O(2) quantum rotors on the sodalite net

Each site of the infinite sodalite net (the corners and edges of space-filling truncated octahedra) has a unit vector n with 2 components, whose squared angular momentum L² has levels l². A site has 4 neighbours.
H = ½ Σ L_i² − Σ_⟨ij⟩ n_i·n_j.
Bound the ground-state energy per site, e.

Bounds are rounded outwards (lower ones down, upper ones up). Gaps come from the printed bounds.

Write the coupling as −2n·γn, where the matrix γ has 1/4 on bonds. Then −1 ≤ γ ≤ 1, and dropping L² gives e ≥ −2. Next give each bond the share |γ_ij| of its ends' kinetic energy. Its ground state is rotation invariant, and there it is |γ_ij| times the pendulum L² − 4 cos θ, with cos θ = n_i·n_j, which is tridiagonal on the zonal harmonics C_l, since cos θ C_l = ½(C_(l+1) + C_|l−1|). Its off-diagonal entries are negative, so putting any positive numbers in place of the C_l bounds it by the least ratio of a row's value to its C_l. Successive ratios C_l/C_(l−1) = 0.663, 0.318, 0.176, 0.121, 1, 1, … give at least −2.653. The shares add up to ½ per site, so e ≥ −1.327.

Completing a square gives L_i² ≥ div F_i − F_i² for any tangent field F_i. For a matrix B = b(γ), let F_i be the part of (Bn)_i tangent to the sphere, and s = n_i·(Bn)_i. Then L_i² ≥ B_ii − s + s² − (Bn)_i², and s² − s ≥ −1/4. What is left of H is a quadratic form in unit vectors, which its extreme eigenvalue bounds, so
e ≥ ½ tr b − 1/8 − ½ max(b² + 4γ),
with the trace taken per site and the maximum over −1 ≤ γ ≤ 1. Closed walks give tr γ² = 4/4² = 1/4, tr γ⁴ = 32/4⁴ and tr γ⁶ = 312/4⁶, while tr γ = tr γ³ = tr γ⁵ = 0.
b = 1.55 − 1.29γ has tr b = 1.55 and b² + 4γ = 2.4025 + 0.001γ + 1.6641γ² ≤ 4.068, so e ≥ −1.384.
b = 1.98 − 1.2γ − 0.65γ² has tr b = 1.8175 and b² + 4γ = 3.9204 − 0.752γ − 1.134γ² + 1.56γ³ + 0.4225γ⁴ ≤ 4.017, so e ≥ −1.225.
b = 2.001 − γ − 0.548γ² − 0.376γ³ has tr b = 1.864 and b² + 4γ = 4.004001 − 0.002γ − 1.193096γ² − 0.408752γ³ + 1.052304γ⁴ + 0.412096γ⁵ + 0.141376γ⁶ ≤ 4.006, so e ≥ −1.196.
The spherical model's b = √(4 − 4γ) has tr b ≥ 1.9210 by Gauss quadrature, so e ≥ −1.165, which is the spin-wave energy less 1/8.

From above, independent rotors with |ψ|² = exp(κ cos θ) have ⟨cos θ⟩ = m(κ) = I₁(κ)/I₀(κ) and energy (1/8)κm − 2m². At κ = 4.1, m = 0.8673 and e ≤ −1.059. If |ψ|² is the distribution of the directions of correlated Gaussian vectors, the bound is only −0.676.

The table collects the lower bounds, by the degree of b. Gaps to −1.059 are relative to the best trial state's zero-point energy, −1.059 + 2 = 0.941.
method | e ≥ | gap | seconds
single bonds | −1.327 | 28% | –
degree 1 | −1.384 | 35% | 0.005
degree 2 | −1.225 | 18% | 0.008
degree 3 | −1.196 | 15% | 0.009
degree 5 | −1.174 | 12% | 0.01
degree 8 | −1.167 | 11% | 0.06
square root | −1.165 | 11% | 0.08
So −1.165 ≤ e ≤ −1.059. Second-order perturbation theory gives −(2 × 1)/2 ≈ −1.000, above a trial state. Spin waves give −2 + 1/2 × 1.921 ≈ −1.04, above a trial state.

With N components, the coupling scaled as N(N − 1), and the better lower bound's gap relative to the size of the upper bound:
N | factor | e ≥ (bonds) | e ≥ (square root) | e ≤ | state | gap
3 | 3 | −3.812 | −3.173 | −2.921 | product | 8.6%
5 | 10 | −12.32 | −9.86 | −9.13 | product | 8.0%
9 | 36 | −43.46 | −33.90 | −31.58 | product | 7.3%
16 | 120 | −143.38 | −110.30 | −104.03 | Gaussian | 6.0%
32 | 496 | −589.00 | −448.99 | −436.15 | Gaussian | 2.9%